Cutting a nine-site piece of the triangular lattice into fragments: lower bounds in the Hubbard model

The sites, with one orbital each, lie on a triangular grid:

   1   2
 3   4   5   6
   7   8
     9

The 15 nearest-neighbour bonds are 1–2, 3–4–5–6, 7–8–9, 1–3, 1–4, 2–4, 2–5, 3–7, 4–7, 4–8, 5–8 and 7–9. The Hamiltonian is H = −t Σ hᵢⱼ + U Σ nᵢ↑nᵢ↓, where hᵢⱼ = Σσ (c†ᵢσ cⱼσ + h.c.) hops along a bond. Here t = −1 and U = 3, so energies are in units of |t|.

We bound E₀, the lowest energy of this finite lattice model with 10 electrons, using interacting pieces of at most five sites.

Bounds are rounded outwards (lower ones down, upper ones up), unless marked “about”. Gaps and percentages come from the printed numbers.

From above, the best determinant found, which breaks spin symmetry with |n↑ − n↓| up to 0.83, gives −5.603 and a Lanczos vector of spin 0 over 15,876 determinants gives E₀ ≤ −6.390, with a hopping energy of −12.4. For a lower bound, put xᵢ = nᵢ − 1 and qᵢ = xᵢ²/2. Since Σxᵢ = 1, the on-site terms equal 3Σqᵢ + 1.5, and any multiple μ(Σxᵢ − 1) can be subtracted. If H is cut into pieces, E₀ is at least the sum of their lowest eigenvalues, each taken over all electron numbers N and spins S (Anderson's bound).

Start with the bonds. Each term is shared equally among those of the 15 pieces that contain it. Here μ = 3, which leaves a constant of 4.5. Like pieces share a row.

piece | how many | N, S | energy ≥
h₁₂ + q₁ + q₂ − (x₁ + x₂) | 2 | 2, 0 | −1.5616
h₁₄ + q₁ + (1/2)q₄ − x₁ − (1/2)x₄ | 3 | 2, 0 | −1.7021
h₂₅ + q₂ + (3/4)q₅ − x₂ − (3/4)x₅ | 2 | 2, 0 | −1.6197
h₄₅ + (1/2)q₄ + (3/4)q₅ − (1/2)x₄ − (3/4)x₅ | 3 | 2, 0 | −1.7231
h₅₆ + (3/4)q₅ + 3q₆ − (3/4)x₅ − 3x₆ | 1 | 3, 1/2 | −2.0849
h₅₈ + (3/4)(q₅ + q₈) − (3/4)(x₅ + x₈) | 2 | 2, 0 | −1.6599
h₇₉ + (3/4)q₇ + (3/2)q₉ − (3/4)x₇ − (3/2)x₉ | 2 | 2, 0 | −1.5930

So E₀ ≥ 4.5 − 2×1.5616 − 3×1.7021 − 2×1.6197 − 3×1.7231 − 2.0849 − 2×1.6599 − 2×1.5930 = −20.7289. The pieces' ground states disagree: ⟨q₅⟩ is 0.127 in {5, 6} but 0.214 in {4, 5} (the trial state has 0.178). Moving a little of a term to the piece where it contributes the higher energy raises the sum.

The next table tunes the shares, then adds a free-electron piece that spans the whole graph (its minimum is −Σ|one-electron levels|), and then lets overlapping pieces trade terms Sᵢ·Sⱼ, xᵢxⱼ and longer hops that cancel in the sum. Each entry has its own tuned μ. A linking piece is a bond that those rings miss, with its neighbours if that makes at most six.

pieces | how many | sites in each | equal | tuned | free piece | trades | gap/hopping energy | seconds
bonds | 15 | 2 | −20.73 | −20.42 | −9.67 | −9.67 | 26% | 1.4
connected triples | 29 | 3 | −14.07 | −11.06 | −8.87 | −8.49 | 17% | 7.6
connected sets of four | 48 | 4 | −12.37 | −8.18 | −7.96 | −7.68 | 10% | 58
fused triangles (joined in pairs where they share a bond) with linking pieces | 7 | 4–5 | −8.95 | −7.81 | −7.73 | −7.55 | 9.4% | 2.1

For the fused triangles with linking pieces, the three steps remove 45%, 3% and 7% of the equal shares' gap. Without the free piece, the tuned bonds do worse than simply dropping U, which gives about −13.66.

Here is a whole certificate on the fused triangles with linking pieces, with the shares from the column “free piece” rounded. Here μ = 0, which leaves a constant of 1.5. One piece is left with no terms. A piece's slack is its mean in the trial state less its bound.

piece | copies | N, S | energy ≥ | slack
0.58h₁₂ + 0.44h₁₃ + 0.37h₁₄ + 0.39h₂₄ + 0.29h₃₄ + 2.41q₁ + 1.18q₂ + 0.27q₃ + 0.86q₄ − 0.06x₁ − 0.03x₂ + 0.08x₃ + 0.03x₄ | 1 | 4, 0 | −1.098 | 0.173
0.34h₁₂ + 0.23h₁₄ + 0.17h₂₄ + 0.24h₂₅ + 0.16h₄₅ + 0.5q₁ + 1.53q₂ + 0.48q₄ − 0.05q₅ − 0.07x₁ − 0.05x₂ − 0.02x₄ + 0.01x₅ | 1 | 4, 0 | −0.653 | 0.095
0.44h₁₃ + 0.25h₁₄ + 0.34h₃₄ + 0.56h₃₇ + 0.32h₄₇ + 0.09q₁ + 2.48q₃ + 0.74q₄ + 0.61q₇ + 0.05x₁ + 0.03x₃ + 0.04x₄ − 0.04x₇ | 1 | 4, 0 | −1.081 | 0.175
0.2h₂₄ + 0.62h₂₅ + 0.58h₄₅ + 0.23h₄₈ + 0.87h₅₆ + 0.73h₅₈ + 0.29q₂ + 0.92q₄ + 3.05q₅ + 3q₆ + 0.61q₈ + 0.09x₂ − 0.03(x₄ + x₅) + 0.01x₆ − 0.04x₈ | 1 | 5, 1/2 | −1.788 | 0.311
0.09h₃₄ + 0.15h₃₇ + 0.05h₄₇ + 0.06h₄₈ + 0.1h₇₈ + 0.25q₃ + 0.14q₄ + 0.5q₇ + 0.02q₈ − 0.02x₃ − 0.01x₄ − 0.06x₇ − 0.03x₈ | 1 | 5, 1/2 | −0.291 | 0.057
0.32h₄₇ + 0.36h₄₈ + 0.55h₇₈ + 0.78h₇₉ + 0.84h₈₉ − 0.14q₄ + 1.89q₇ + 2.37q₈ + 3q₉ − 0.03x₄ + 0.08x₇ − 0.02x₈ − 0.05x₉ | 1 | 4, 0 | −1.468 | 0.312
0.08h₁₂ + 0.12h₁₃ + 0.15h₁₄ + 0.24h₂₄ + 0.14h₂₅ + 0.28h₃₄ + 0.29h₃₇ + 0.26h₄₅ + 0.31h₄₇ + 0.35(h₄₈ + h₇₈) + 0.13h₅₆ + 0.27h₅₈ + 0.22h₇₉ + 0.16h₈₉ + 0.08x₁ − 0.01(x₂ + x₆) − 0.09x₃ + 0.02(x₄ + x₅ + x₇) + 0.09x₈ + 0.05x₉ | 1 | free | −2.876 | 0.241

So E₀ ≥ 1.5 − 1.098 − 0.653 − 1.081 − 1.788 − 0.291 − 1.468 − 2.876 = −7.755. The slacks add up to 1.364, which is this certificate's gap up to rounding, and 23% of that lies in the piece on {4, 7, 8, 9}. The best entry in the table of all the cuts gives −7.55 ≤ E₀ ≤ −6.390.